Proving the ground-state spin of a seven-site cluster with 11 bonds as a hopping varies

The seven sites have one orbital each, and the 11 bonds are 1–2–…–7, 1–4, 1–5, 2–7, 3–5 and 4–6. The Hamiltonian is H = −t Σ hᵢⱼ + U Σ nᵢ↑nᵢ↓, where hᵢⱼ = Σσ (c†ᵢσ cⱼσ + h.c.) hops along a bond. Here t = 1 and U = 4, so energies are in units of t.

Let H(λ) be this Hamiltonian with the hopping on 1–2 and 2–3 multiplied by λ. E(S) is the finite model's lowest energy with five electrons and total spin S. Which spin is lowest at each point of 0.4 ≤ λ ≤ 1.2?

Lower bounds are rounded down, intervals where the spin is proved are rounded inwards, and those that contain a crossing outwards. Percentages come from the printed intervals.

Values on a grid prove nothing in between, but each E is a minimum of functions linear in λ, and so is concave. It therefore lies above the chord through any two lower bounds, between their points, and below the straight line ⟨H(λ)⟩ of any one trial state, whose slope is that state's hopping energy on the scaled bonds per unit λ. The lower bounds below come from verified Cholesky factorizations (the numbers of multiplets are 490 for S = 1/2 and 224 for S = 3/2; 0.5 s in all), and the lines from the lowest state at each point, rounded upwards.

λ | E(1/2) ≥ | line above E(1/2) | E(3/2) ≥ | line above E(3/2) | other spins ≥
0.4 | −6.4411 | −6.5087 + 0.1692λ | −6.2859 | −5.9851 − 0.7517λ | −3.5673
0.7 | −6.5545 | −6.0916 − 0.6611λ | −6.5413 | −5.8773 − 0.9485λ | −3.7958
0.75 | −6.5888 | −6.0545 − 0.7123λ | −6.5895 | −5.8546 − 0.9797λ | −3.8378
0.8 | −6.6260 | −6.0026 − 0.7791λ | −6.6393 | −5.8307 − 1.0106λ | −3.8807
0.9 | −6.7352 | −5.2357 − 1.666λ | −6.7434 | −5.7791 − 1.0713λ | −3.9693
0.913 | −6.7574 | −5.1698 − 1.7388λ | −6.7574 | −5.7721 − 1.0791λ | −3.9811
1.2 | −7.3097 | −4.8691 − 2.0337λ | −7.0914 | −5.5944 − 1.2473λ | −4.2551

The lines above E(1/2) from λ = 0.4 and 0.7 meet at λ ≈ 0.5023, at a height of −6.4237. The nearest rival chord, under E(3/2), is at −6.3730 there and clears both ends too, so S = 1/2 on that whole interval. Between λ = 1.2 and 0.913, the chord under E(3/2) minus the line −4.8691 − 2.0337λ above E(1/2) goes from 0.21814 to −0.0315319, which gives S = 1/2 from 1.2 down to 0.950. The points were chosen one at a time, each near the middle of a long stretch that was still open. Using every interval's chords and the lines from its two ends, they decide this much:

point added | proved | share of the range left open
0.4 and 1.2 | S = 1/2 on (0.4, 0.531) and (0.988, 1.2) | 57%
0.8 | S = 1/2 on (0.4, 0.671) and (0.959, 1.2); S = 3/2 on (0.776, 0.818) | 31%
0.9 | S = 1/2 on (0.4, 0.671) and (0.917, 1.2); S = 3/2 on (0.776, 0.909) | 14%
0.7 | S = 1/2 on (0.4, 0.74) and (0.917, 1.2); S = 3/2 on (0.756, 0.909) | 3.0%
0.75 | S = 1/2 on (0.4, 0.7469) and (0.9165, 1.2); S = 3/2 on (0.7481, 0.9095) | 1.0%
0.913 | S = 1/2 on (0.4, 0.7469) and (0.9132, 1.2); S = 3/2 on (0.7481, 0.9128) | 0.20%

The doublet and the quartet cross somewhere in 0.7469 ≤ λ ≤ 0.7481. At λ = 0.75 their lines' slopes are −0.7123 and −0.9797, so raising λ favours the quartet. The quartet and the doublet cross somewhere in 0.9128 ≤ λ ≤ 0.9132. At λ = 0.913 their lines' slopes are −1.0791 and −1.7388, so raising λ favours the doublet.